An organic radical with 18 nuclei, in a field

An electron spin 1/2 has H = 100 Sᶻ + Σ A S·I (model values, MHz) with 2 × ¹H (I = 1/2, A = 50), 6 × ¹H (I = 1/2, A = 8), 9 × ¹H (I = 1/2, A = −4) and 1 × ¹³C (I = 1/2, A = −60). Bound the lowest energy E at M = Sᶻ + Σ Iᶻ = −11/2, 1/2 and 5/2.

Bounds are rounded outwards (lower ones down, upper ones up), and the pieces' minima and the coefficients in Hψ/ψ are rounded down. Gains and percentages come from the printed bounds.

A star of bonds has no sign problem, so by Perron–Frobenius each group's total spin K is maximal in the lowest state, K = (1, 3, 9/2, 1/2). Give each a piece A S·K + βSᶻ − μm, with m = Sᶻ + Kᶻ. These sum to H − μM if Σβ = 100 + 3μ, and then E ≥ μM + the sum of their minima. Their lower Breit–Rabi levels are −A/4 − μm − ½√(A²(K+½)² + 2Aβm + β²), or AK/2 ± β/2 − μm in the stretched states m = ±(K+½). With μ = 0, β = (88, 12, 0, 0) gives E ≥ −79.151 − 20.762 − 9.000 − 15.000 = −123.913 at every M.

Barta's bound is E ≥ min Hψ/ψ for any ψ > 0, with the off-diagonal elements made negative. View a group as 2K qubits with n up, and take ψ = Π zⁿ. To the diagonal energy, flip-flops add −Σ|A|z(2K − n)/2 with the electron up, and −Σ|A|n/(2z) with it down.

M = −11/2. The basis state Sᶻ = −1/2, Kᶻ = (1, −1, −9/2, −1/2) gives E ≤ −(100 + 50×1 − 8×1 + 4×9/2 + 60×1/2)/2 = −95. With μ = −4.9 the minima are:
  A = 50, β = 67, at m = 1/2: −12.5 + 2.45 − ½√(75² + 3350 + 67²) ≥ −68.068
  A = 8, β = 45, at m = −3/2: −2 − 7.35 − ½√(28² − 1080 + 45²) ≥ −30.141
  A = −4, β = −17.7, at m = −4: 1 − 19.6 − ½√(20² − 566.4 + 17.7²) ≥ −24.660
  A = −60, β = −9, at m = −1 (stretched): −15 + 4.5 − 4.9 ≥ −15.400
So E ≥ −68.068 − 30.141 − 24.660 − 15.400 + 26.95 = −111.319. With z = (2, 1.1, 0.21, 0.95), Hψ/ψ is at least:
  electron up, Σn = 3: −121.68 + 75n₁ + 8.4n₂ − 1.58n₃ − 1.5n₄, least at (0, 0, 3, 0): −126.42
  electron down, Σn = 4: −37 − 37.5n₁ − 7.637n₂ − 7.524n₃ − 1.579n₄, least at (2, 2, 0, 0): −127.274
So E ≥ −127.274 by Barta. Diagonalizing 36 states certifies [−104.596, −104.595], with ⟨Kᶻ⟩ ≈ (0.89, −1.00, −4.48, −0.47).

M = 1/2. The basis state Sᶻ = −1/2, Kᶻ = (1, 3, −5/2, −1/2) gives E ≤ −(100 + 50×1 + 8×3 + 4×5/2 + 60×1/2)/2 = −107. With μ = 1 the minima are:
  A = 50, β = 78, at m = 1/2: −12.5 − 0.5 − ½√(75² + 3900 + 78²) ≥ −75.468
  A = 8, β = 8, at m = 5/2: −2 − 2.5 − ½√(28² + 320 + 8²) ≥ −21.589
  A = −4, β = 15, at m = −2: 1 + 2 − ½√(20² + 240 + 15²) ≥ −11.706
  A = −60, β = 2, at m = 0: 15 − ½√(60² + 2²) ≥ −15.017
So E ≥ −75.468 − 21.589 − 11.706 − 15.017 + 0.5 = −123.28. With z = (1.82, 1.82, 2.58, 1.04), Hψ/ψ is at least:
  electron up, Σn = 9: −175.32 + 70.5n₁ + 11.28n₂ + 3.16n₃ + 1.2n₄, least at (0, 0, 8, 1): −148.84
  electron down, Σn = 10: −37 − 38.737n₁ − 6.198n₂ + 1.224n₃ + 1.153n₄, least at (2, 6, 1, 1): −149.285
So E ≥ −149.285 by Barta. Diagonalizing 83 states certifies [−115.032, −115.031], with ⟨Kᶻ⟩ ≈ (0.94, 2.98, −2.48, −0.48).

M = 5/2. The basis state Sᶻ = −1/2, Kᶻ = (1, 3, −1/2, −1/2) gives E ≤ −(100 + 50×1 + 8×3 + 4×1/2 + 60×1/2)/2 = −103. With μ = 1.4 the minima are:
  A = 50, β = 71.2, at m = 1/2: −12.5 − 0.7 − ½√(75² + 3560 + 71.2²) ≥ −72.896
  A = 8, β = 7, at m = 5/2: −2 − 3.5 − ½√(28² + 280 + 7²) ≥ −22.181
  A = −4, β = 23, at m = −1: 1 + 1.4 − ½√(20² + 184 + 23²) ≥ −14.281
  A = −60, β = 3, at m = −1 (stretched): −15 − 1.5 + 1.4 ≥ −15.100
So E ≥ −72.896 − 22.181 − 14.281 − 15.100 + 3.5 = −120.958. With z = (1.87, 2.1, 7.2, 1.06), Hψ/ψ is at least:
  electron up, Σn = 11: −268.3 + 71.75n₁ + 12.4n₂ + 12.4n₃ + 1.8n₄, least at (0, 6, 4, 1): −142.5
  electron down, Σn = 12: −37 − 38.369n₁ − 5.905n₂ + 1.722n₃ + 1.698n₄, least at (2, 6, 3, 1): −142.304
So E ≥ −142.5 by Barta. Diagonalizing 71 states certifies [−111.623, −111.622], with ⟨Kᶻ⟩ ≈ (0.93, 2.97, −0.48, −0.47).

Each bound's distance from the upper end of E's enclosure, relative to that end's gain below the basis state. The last two bounds optimize a log ψ that is quadratic in the n's:
M | gain | pieces | Barta | quadratic, lower | quadratic, upper
−11/2 | 9.595 | 70% | 236% | −106.24 (17%) | −104.569 (0.27%)
1/2 | 8.031 | 103% | 427% | −116.73 (21%) | −115.019 (0.15%)
5/2 | 8.622 | 108% | 358% | −113.49 (22%) | −111.603 (0.22%)